Barta's bound for the XXZ model on an 11-site fragment of the kagome lattice

For 11 spins 1/2, H = Σ (−SᵢˣSⱼˣ − SᵢʸSⱼʸ + 0.5 SᵢᶻSⱼᶻ) over 14 bonds: 1–2, 1–3, 2–3, 3–5, 3–6, 4–5, 4–8, 5–6, 5–8, 6–7, 6–9, 7–9, 8–11, 10–11. Bound the lowest energy E with total Sᶻ = 1/2, and the step from E to the lowest energy with Sᶻ = 3/2.

Bounds are rounded outwards (lower ones down, upper ones up) unless marked “about”, and the stars' minima are rounded down. Errors and the step's range come from the printed bounds.

Every exchange element is −1/2, though the graph has odd loops, so E ≥ min Hψ/ψ for any ψ > 0 on the 462 configurations with 5 spins down. If a counts antiparallel bonds, ψ = 1 has Hψ/ψ = 1.75 − 0.75a. As a is at most 10 and averages 14×2×5×6/(11×10) = 84/11, −5.75 ≤ E ≤ −3.977.

Take ψ = tᵃ with t = 1.24. Exchanging an antiparallel bond's spins adds −½t^(the change in a) to the diagonal energy. The worst configuration at each a:
a | configurations | down spins of the worst | Hψ/ψ
10 | 63 | {1,5,7,8,10} | −0.75 − ½(6 + 3t⁻¹ + t⁻²) ≥ −5.285
9 | 112 | {1,3,7,8,11} | −0.5 − ½(3t + 5 + t⁻²) ≥ −5.186
8 | 74 | {3,5,6,8,10} | −0.25 − ½(5t² + 3t⁻¹) ≥ −5.304
7 | 100 | {3,4,5,6,10} | −½(t³ + 4t² + 2t) ≥ −5.269
6 | 56 | {1,2,4,7,9} | 0.25 − ½(5t² + t) ≥ −4.214
5 | 38 | {3,4,5,6,8} | 0.5 − ½(t³ + 4t²) ≥ −3.529
4 | 16 | {1,2,3,5,6} | 0.75 − ½(t³ + 3t²) ≥ −2.510
3 | 2 | {1,2,3,10,11} | 1 − ½(2t⁴ + t³) ≥ −2.318
2 | 1 | {4,5,8,10,11} | 1.25 − ½(2t⁴) ≥ −1.115
So E ≥ −5.304. Raising t worsens the row a = 8, and lowering it a = 10. Numerically, those values of a hold 7.8% and 47% of the true state's weight.

For comparison, a star of d bonds with Sᶻ = m has its lowest level at −Δ/4 − ½√((d+1)²/4 + (Δ² − 1)m²) if |m| ≤ (d − 1)/2, where Δ = 0.5 is the zz coupling. Its polarized states, at Δd/4, lie higher. H is half the sum of the stars of 1, 2, 3 and 4 bonds around every site, with the minima −0.125 − 2/4, −0.125 − ½√(1.5² − 0.75×0.5²), −0.125 − 4/4 and −0.125 − ½√(2.5² − 0.75×0.5²), so E ≥ ½(−0.625 − 6×0.844 − 1.125 − 3×1.357) = −5.4425.

The eigenvector certifies −4.81889 ≤ E ≤ −4.81888. Barta's and Rayleigh's bounds, each optimized, with parameters counted after symmetry and errors relative to that upper end:
  tᵃ (1 parameter): −5.290 (9.8%) and −4.637 (3.8%)
  a factor per bond and site (15 parameters): −5.005 (3.9%) and −4.786 (0.68%)
  + pairs at distance 2 (22 parameters): −4.892 (1.5%) and −4.8097 (0.19%)
  + all pairs (24 parameters, 0.1 s): −4.865 (0.96%) and −4.8178 (0.022%)
Rayleigh's best t is about 1.437, and at its unrounded value Barta's bound is about −7.0.

With 4 spins down, such functions give [−4.512, −4.4202]. So by them alone the step lies between −4.512 + 4.8178 = 0.3058 and −4.4202 + 4.865 = 0.4448. That sector's eigenvector certifies [−4.42145, −4.42144], and the two eigenvectors narrow the difference to [0.39743, 0.39745].